Two protons and eight neutrons in the 0g9/2 shell with a Gaussian force: bounds on the lowest T = 3 level

Two protons and eight neutrons occupy one j = 9/2 orbit, a finite basis of 20 states, as in the simplest model of ⁹⁰Mo on a ⁸⁰Zr core. In MeV,
H = −2 n₀ − 1.43 n₁ − 1.39 n₂ − 1.3 n₃ − 0.8 n₄ − 1.15 n₅ − 0.47 n₆ − 1.26 n₇ − 0.3 n₈ − 2.7 n₉,
where n_J counts the pairs of angular momentum J = 0, …, 9 (isospin 1 for even J, 0 for odd). The pair energies come, scaled and rounded, from an attraction ∝ exp(−r²/μ²) that acts only in even partial waves, with μ = 1.5 in units of the oscillator length. Bound E, the lowest of the 135 levels with isospin T = 3 and any total spin I.

After allowing for any numerical error, bounds are rounded outwards (lower ones down, upper ones up), and the certificate's collected terms down. Gaps and percentages come from the printed numbers.

⟨H⟩ depends only on the mean n_J ≥ 0, so minimizing it under any conditions that every state obeys bounds E from below. There are 10·9/2 = 45 pairs, so E ≥ 45·(−2.7) = −121.5. Written as a sum over pairs, T² fixes Y = n₀ + n₂ + n₄ + n₆ + n₈ at T(T + 1)/2 + 3·10·8/8 = 36. These sum rules give −96.30, at n₀ = 36 and n₉ = 9.

The square of the rank-k multipole operator (k = 1, …, 9) can't be negative. Recoupled into pairs, it is G_k = 10 + 2 Σ R_k(J) n_J ≥ 0, with R_k(J) = −10(−1)^J{9/2 9/2 J; 9/2 9/2 k} (a 6j symbol). The isovector one (k ≥ 1) is G′_k = 30 + 2 (Σ_(J even) − 3 Σ_(J odd)) R_k(J) n_J ≥ 0. The SO(5) quasi-spin Casimir gives n₀ = [(10 − v)(16 − v)/4 + t(t + 1) − 12]/10 at seniority v and reduced isospin t. State counting allows (v, t) = (0, 0), (2, 1), (4, 2), (4, 1) and (4, 0), with n₀ = 14/5, 9/5, 6/5, 4/5 and 3/5, so 3/5 ≤ n₀ ≤ 14/5.

Of these 20 inequalities the minimum violates eleven. Each step imposes the violated one that raises the bound most. Only the closest runners-up are named, and bounds come from the unrounded minima.
1. G₉ = 10 − (92378 n₀ − 75582 n₁ + 50388 n₂ − 27132 n₃ + 11628 n₄ − 3876 n₅ + 969 n₆ − 171 n₇ + 19 n₈ − n₉)/46189 is −62.0 there. Imposing G₉ ≥ 0 gives E ≥ −53.76, at n₂ ≈ 1.12, n₄ ≈ 34.88 and n₉ = 9. In its place, G′₉ (which was −42) would give −67.83, G₁ (which was −47) would give −68.68 and G₃ (which was −57) would give −72.08.
2. G₁ = 10 − (198 n₀ + 190 n₁ + 174 n₂ + 150 n₃ + 118 n₄ + 78 n₅ + 30 n₆ − 26 n₇ − 90 n₈ − 162 n₉)/99 is −18.8 there. Imposing G₁ ≥ 0 gives E ≥ −50.68, at n₀ ≈ 1.88, n₄ ≈ 24.74, n₈ ≈ 9.38 and n₉ = 9. In its place, G₈ (which was −21) would give −51.83, G′₁ (which was −58) would give −53.04 and G₄ (which was −16) would give −53.11.
3. G′₁ = 30 − (198 n₀ − 570 n₁ + 174 n₂ − 450 n₃ + 118 n₄ − 234 n₅ + 30 n₆ + 78 n₇ − 90 n₈ + 486 n₉)/99 is −38.9 there. Imposing G′₁ ≥ 0 gives E ≥ −48.33, at n₀ ≈ 5.30, n₁ ≈ 2.74, n₄ ≈ 15.38, n₈ ≈ 15.32 and n₉ ≈ 6.26. In its place, G₈ (which was −7.7) would give −50.10.
4. G₃ = 10 − (6006 n₀ + 4550 n₁ + 2093 n₂ − 555 n₃ − 2429 n₄ − 2709 n₅ − 1120 n₆ + 1568 n₇ + 2940 n₈ − 1764 n₉)/3003 is −3.63 there. Imposing G₃ ≥ 0 gives E ≥ −47.45, at n₀ ≈ 4.72, n₁ ≈ 1.76, n₃ ≈ 1.10, n₄ ≈ 16.18, n₈ ≈ 15.10 and n₉ ≈ 6.14. In its place, G₅ (which was −8.9) would give −48.23.
5. G₇ = 10 − (43758 n₀ − 5746 n₁ − 21216 n₂ + 11424 n₃ + 11288 n₄ − 19176 n₅ + 12597 n₆ − 4603 n₇ + 927 n₈ − 81 n₉)/21879 is −8.52 there. Imposing G₇ ≥ 0 gives E ≥ −47.05, at n₀ ≈ 2.71, n₁ ≈ 1.39, n₂ ≈ 3.85, n₃ ≈ 1.52, n₄ ≈ 14.08, n₈ ≈ 15.36 and n₉ ≈ 6.09. In its place, n₀ ≤ 14/5 would give −47.07.
6. G₄ = 10 + (2574 n₀ + 1534 n₁ + 39 n₂ − 1041 n₃ − 1051 n₄ − 51 n₅ + 984 n₆ + 664 n₇ − 1116 n₈ + 324 n₉)/1287 is −7.32 there. Imposing G₄ ≥ 0 gives E ≥ −46.87, at n₀ ≈ 2.71, n₁ ≈ 1.39, n₂ ≈ 4.53, n₃ ≈ 1.52, n₄ ≈ 10.78, n₆ ≈ 4.22, n₈ ≈ 13.76 and n₉ ≈ 6.09.
Now all 20 hold. For a certificate, subtract the conditions with rounded multipliers, collect terms, and give all 45 pairs the lowest coefficient:
H ≥ H − 0.03584 G₉ − 0.2169 G₁ − 0.2357 G′₁ − 0.2713 G₃ − 0.05564 G₇ − 0.02591 G₄ − 1.643 (Y − 36)
≥ 46.0211 − 2.0641 n₀ − 2.0639 n₁ − 2.0641 n₂ − 2.0640 n₃ − 2.0641 n₄ − 1.8318 n₅ − 2.0641 n₆ − 1.0149 n₇ − 2.0641 n₈ − 2.0640 n₉
≥ 46.0211 − 45·2.0641 ≥ −46.87.
Leaving out one group at a time, the linear program falls to −52.08 without the odd-rank G_k, to −49.28 without the G′_k and to −47.05 without the even-rank G_k, and can spare seniority.

Trial states in this sector bound E from above. The one of seniority 0, with n_J ≈ 2.80, 0.49, 3.77, 1.15, 6.79, 1.80, 9.81, 2.45, 12.83, 3.11, gives E ≤ −40.48. The best T = 3 vector in 145 determinants (60 ms), with n_J ≈ 2.34, 0.61, 4.48, 1.41, 7.00, 1.52, 9.24, 1.83, 12.94, 3.64, gives E ≤ −41.30. The best vector's excess of 5.57 MeV over −46.87 comes from the certificate's terms (multiplier times value in the unrounded state), led by 0.2357·12.3 for G′₁ (52%), 1.0492·1.83 for n₇ (34%), 0.2323·1.52 for n₅ (6%), 0.02591·6.32 for G₄ (3%) and 0.2713·0.533 for G₃ (3%).

For O of the form a†a†a† (T1) or a†a†a (T2), the three-body terms of O†O + OO† ≥ 0 cancel, which leaves 49 matrix conditions on the n_J, of size ≤ 10. Step 6 violates 20, above all T2 at rank 5/2 and isospin 1/2. That one implies 6 n₀ − 48 n₁ + 40 n₂ − n₃ + 5 n₄ + 16 n₅ + 12 n₆ + 116 n₇ − 23 n₈ − 33 n₉ ≥ 0, where step 6 has −284, and this cut alone gives −45.86. With all 49, a minimum (uncertified) has n_J ≈ 1.86, 0.81, 5.45, 1.49, 7.05, 1.14, 8.71, 1.31, 12.93, 4.25.
conditions | E ≥ | gap | time
sum rules | −96.30 | 1503% | <1 ms
linear program | −46.87 | 152% | 3 ms
+ T1 | −44.06 | 75% | 40 ms
+ T2 | −42.45 | 31% | 0.1 s
Gaps to the upper bound are shares of the 3.66 MeV of binding below −37.64, the mean energy of all T = 3 states. So −42.45 ≤ E ≤ −41.30 MeV, with the lower bound from the T2 row, whose own certificate isn't printed.

With two protons, other numbers of neutrons and the least isospin that each allows, the two lower bounds and the upper one are:
neutrons | levels | linear program | + T1, T2 | E ≤
6 | 518 | −33.73 | −31.15 | −30.10
7 | 321 | −40.01 | −36.65 | −34.76
8 | 135 | −46.87 | −42.45 | −41.30
9 | 34 | −51.40 | −48.61 | −46.69
10 | 5 | −54.19 | −54.09 | −54.07
The second difference E(7) + E(9) − 2E(8) is therefore between −2.66 and 3.45 MeV. Its sign is left open.